Order of two Bloch levels at Γ in a base-centred orthorhombic lattice with space group Ama2

A particle in the infinite continuum has H = −∇² + V, with

V = −1.5 C₁ − C₂ + 0.8 C₃ + C₄
C₁ = cos y cos z
C₂ = cos y sin z
C₃ = cos 2z
C₄ = sin x sin y sin z

The coordinates are the phases bᵢ·r of the conventional cell's reciprocal basis, so ∇² = ∂x² + 1.5∂y² + 0.5∂z², with energies in units of ħ²b₁²/2m. Reciprocal vectors G = (h, j, l) have integer entries with j + l even, and |G|² = h² + 1.5j² + 0.5l².

At Bloch vector k = (0, 0, 0), sector A is even under (x, y, z) → (−x, −y, z), and odd under (−x + π, y, z). Sector B is even under (−x + π, y, z), and odd under (x + π, −y, z). Bound their lowest levels, E_A and E_B, and Δ = E_B − E_A.

Bounds are rounded outwards (lower ones down, upper ones up), and each term in a sum's upper bound is rounded up. Percentages and bounds on Δ come from the printed numbers.

Term by term V ≥ −(1.5×1 + 1×1 + 0.8×1 + 1×1) = −4.3, and subdividing the cell proves V ≥ v = −2.36.

Sector A has symmetrized waves of kinetic energy 1, 3, 3, …, of which five are needed.

function | kinetic energy t | mean square
f₁ = cos x | 1 | 1/2
f₂ = cos x cos y cos z | 3 | 1/8
f₃ = cos x cos y sin z | 3 | 1/8
f₄ = cos x cos 2z | 3 | 1/4
f₅ = sin 2x sin y sin z | 6 | 1/8

C₁f₁ = f₂
C₂f₁ = f₃
C₃f₁ = f₄
C₄f₁ = (1/2) f₅
Vf₁ = −1.5 f₂ − f₃ + 0.8 f₄ + 0.5 f₅

So f₁ has energy θ = 1, and squared couplings (after normalization) w₂ = 1.5²/4 = 0.5625, w₃ = 1²/4 = 0.25, w₄ = 0.8²/2 = 0.32 and w₅ = 0.5²/4 = 0.0625. W = V − v is nonnegative with mean 2.36 in f₁, so Cauchy–Schwarz gives W ≥ |Wf₁⟩⟨Wf₁|/⟨f₁, Wf₁⟩ (Aronszajn). This rank-one term lifts the lowest level of −∇² + v from −1.36 to at least E, for any E between that and the next level, 0.64, at which Σ w/(t + v − E) ≤ 2.36²/(E + 1.36) − 2.36. At E = −0.01 the left side is 1.1325/0.65 + 0.0625/3.65 ≤ 1.743 + 0.018 = 1.761 and the right is at least 1.765, so E_A ≥ −0.01. V averages 0.4 in f₂, so f₁ + u f₂ has energy (1 − 0.75 u + 0.85 u²)/(1 + 0.25 u²), and u = 0.57 gives E_A ≤ 0.79.

Sector B starts at t = 1, 2, 2, …, of which six are needed.

function | t | mean square
g₁ = sin x | 1 | 1/2
g₂ = sin y sin z | 2 | 1/4
g₃ = sin x cos y sin z | 3 | 1/8
g₄ = sin x cos y cos z | 3 | 1/8
g₅ = sin x cos 2z | 3 | 1/4
g₆ = cos 2x sin y sin z | 6 | 1/8

C₁g₁ = g₄
C₂g₁ = g₃
C₃g₁ = g₅
C₄g₁ = (1/2) g₂ − (1/2) g₆
Vg₁ = 0.5 g₂ − g₃ − 1.5 g₄ + 0.8 g₅ − 0.5 g₆

Here θ = 1, and w₂ = 0.5²/2 = 0.125, w₃ = 1²/4 = 0.25, w₄ = 1.5²/4 = 0.5625, w₅ = 0.8²/2 = 0.32 and w₆ = 0.5²/4 = 0.0625. Now W has mean 2.36, and E = −0.42 lies between −1.36 and −0.36. The sum is 0.125/0.06 + 1.1325/1.06 + 0.0625/4.06 ≤ 2.084 + 1.069 + 0.016 = 3.169, against 2.36²/0.94 − 2.36 ≥ 3.565, so E_B ≥ −0.42. V averages 0.4 in g₄, so g₁ + u g₄ has energy (1 − 0.75 u + 0.85 u²)/(1 + 0.25 u²), and u = 0.57 gives E_B ≤ 0.79.

So far −1.21 ≤ Δ ≤ 0.8, which leaves the order open. Now let P project on a sector's n functions of least kinetic energy, listed above or not. Ritz's upper bound ignores the rest. Schur's lower bound keeps the couplings to them, but lowers V to −2.36 among them. Aronszajn's lowers W = V + 2.36 ≥ 0 to WP(PWP)⁻¹PW, and also bounds the second level, which Temple's inequality needs.

sector | n | Ritz (upper) | Schur | Aronszajn | Temple | (upper − best lower)/splitting | time
A | 1 | 1.00 | −0.27 | −0.01 | no bound | 770% | 4 ms
A | 5 | 0.545 | 0.486 | 0.492 | 0.412 | 40% | 4 ms
A | 15 | 0.5089 | 0.5067 | 0.5068 | 0.4994 | 1.6% | 4 ms
A | 33 | 0.507229 | 0.507194 | 0.507195 | 0.506932 | 0.026% | 7 ms
A | 80 | 0.50719899 | 0.50719891 | 0.50719892 | 0.50719798 | 5.3×10⁻⁵% | 15 ms
B | 1 | 1.00 | −0.57 | −0.42 | no bound | 1082% | 5 ms
B | 3 | 0.84 | −0.33 | −0.07 | no bound | 693% | 4 ms
B | 7 | 0.424 | 0.349 | 0.359 | 0.161 | 50% | 4 ms
B | 17 | 0.3815 | 0.3741 | 0.3745 | 0.3397 | 5.3% | 5 ms
B | 46 | 0.375997 | 0.375947 | 0.375948 | 0.375350 | 0.037% | 9 ms
B | 104 | 0.37595349 | 0.37595343 | 0.37595343 | 0.37595214 | 4.6×10⁻⁵% | 21 ms

Hence −0.13124556 ≤ Δ ≤ −0.13124543, and B is lower. Among all the levels at this k (uncertified), E_A is band 3 and E_B is band 2.

First-order perturbation theory gives Δ = 0, missing the splitting. Second order gives 1 − 1.1325/2 − 0.0625/5 ≈ 0.4213 for A, which is provably too low, by about 65% of |Δ|. For B it gives 1 − 0.125/1 − 1.1325/2 − 0.0625/5 ≈ 0.2963, which is provably too low, by about 61% of |Δ|.

Against E_B ≈ 0.3760, at n = 7 the Ritz value, 0.4240, is 0.0480 too high and the Schur bound, 0.3499, is 0.0261 too low. The omitted part of the state has mean kinetic energy 6.7 and mean potential −0.4 (uncertified), where the bound assumes −2.36. Giving every omitted function the least of their kinetic energies, 6, makes the Schur bound 0.3328, which multiplies its error by 1.7. Using the floor −4.3 instead makes the Schur bound 0.2666, which multiplies its error by 4.2.